Spectral gap of a quantum graph with nine vertices and 17 wires

The wires are AB, AC, AD, AE, BE, BG, CD, DF, EG, FG, FH, GI of length 1; CH, CI, DI, FI, GH of length 3. The Hamiltonian is −d²/dx², with ψ continuous and outgoing slopes that add up to zero at each vertex, so λ₁ = 0. Bound the gap λ₂. How far does it fall when a wire is cut at its midpoint?

Bounds are rounded outwards (lower ones down, upper ones up). Percentages and ratios come from the printed bounds.

No single cut disconnects the graph, so rearrangement compares it with a ring of the same length 27: λ₂ ≥ 4π²/729 ≥ 0.0541.

From above, take ψ linear on each wire, with A = −2, B = −2, C = −1, D = −2, E = −2, F = 3, G = 0, H = 11, I = −5.

wire | ℓ | ∫ψ′² | ∫ψ | ∫ψ²
AB | 1 | 0 | −2 | 4
AC | 1 | 1 | −3/2 | 7/3
AD | 1 | 0 | −2 | 4
AE | 1 | 0 | −2 | 4
BE | 1 | 0 | −2 | 4
BG | 1 | 4 | −1 | 4/3
CD | 1 | 1 | −3/2 | 7/3
CH | 3 | 48 | 15 | 111
CI | 3 | 16/3 | −9 | 31
DF | 1 | 25 | 1/2 | 7/3
DI | 3 | 3 | −21/2 | 39
EG | 1 | 4 | −1 | 4/3
FG | 1 | 9 | 3/2 | 3
FH | 1 | 64 | 7 | 163/3
FI | 3 | 64/3 | −3 | 19
GH | 3 | 121/3 | 33/2 | 121
GI | 1 | 25 | −5/2 | 25/3
all | 27 | 251 | 5/2 | 1237/3

With its mean removed, λ₂ ≤ 251/(1237/3 − (5/2)²/27) = 27108/44507 ≤ 0.6091.

On all such functions, ∫ψ′² − 0.6∫ψ² has the diagonal (3.2, 2.4, 1.067, 2.133, 2.4, 2.133, 2.933, 0.2667, 0) and the off-diagonals −1.1 for ℓ = 1 and −0.6333 for ℓ = 3. Of its pivots 3.20, 2.02, 0.618, −2.20, 2.64, 2.18, 1.79, 0.138, 0.089, one is negative, so these functions' gap exceeds 0.6. The rest of a general ψ vanishes at the vertices, adds its energy without a cross term, and costs at least π²/9. By Cauchy–Schwarz, 1/λ₂ ≤ 1/0.6 + 9/π², so λ₂ ≥ 0.3878. Dividing the wires into equal elements, the same two arguments give:

length | nodes | lower | upper | width/upper | time
1 | 19 | 0.441 | 0.463 | 4.8% | 2 ms
1/2 | 46 | 0.4443 | 0.4495 | 1.2% | 2 ms
1/4 | 100 | 0.4450 | 0.4464 | 0.31% | 7 ms
1/8 | 208 | 0.44524 | 0.44557 | 0.074% | 30 ms

On a wire of length ℓ, a solution of energy k² is fixed by its end values, which allows an exact count. The number of levels below k² is Σ⌊kℓ/π⌋ plus the number of negative Gaussian pivots of the vertex matrix with diagonal Σ cot kℓ and off-diagonals −1/sin kℓ.

Here every kℓ is below π, so only the pivots count.

k | pivots, A to I | count
0.6673 | 5.08, 3.29, 1.02, −2.02, 4.76, 3.68, 3.38, 0.725, 0.00036 | 1
0.66732 | 5.08, 3.29, 1.02, −2.02, 4.76, 3.68, 3.38, 0.725, −0.00036 | 2

The count alone gives 0.445289 ≤ λ₂ ≤ 0.445316, and its lower bound is 8.2 times the first one.

A cut only removes a constraint, so it cannot raise λ₂. The same count is repeated for each wire.

cut | trial ψ at its vertices | new λ₂ ≥ | new λ₂ ≤ | change of midpoint
CH | −1, 11 | 0.28007 | 0.28008 | −37%
GH | 0, 11 | 0.31483 | 0.31484 | −29%
FH | 3, 11 | 0.24487 | 0.24488 | −45%
FI | 3, −5 | 0.34536 | 0.34537 | −22%
DF | −2, 3 | 0.33237 | 0.33239 | −25%
GI | 0, −5 | 0.25488 | 0.25489 | −43%
CI | −1, −5 | 0.32017 | 0.32018 | −28%
DI | −2, −5 | 0.36270 | 0.36271 | −19%
FG | 3, 0 | 0.41230 | 0.41231 | −7.4%
BG | −2, 0 | 0.42528 | 0.42529 | −4.5%
EG | −2, 0 | 0.42528 | 0.42529 | −4.5%
AC | −2, −1 | 0.38115 | 0.38116 | −14%
CD | −1, −2 | 0.41912 | 0.41913 | −5.9%
AB | −2, −2 | 0.44118 | 0.44119 | −0.92%
AD | −2, −2 | 0.42731 | 0.42732 | −4.0%
AE | −2, −2 | 0.44118 | 0.44119 | −0.92%
BE | −2, −2 | 0.44530 | 0.44531 | unresolved

Among these, the largest fall is 45%, for FH.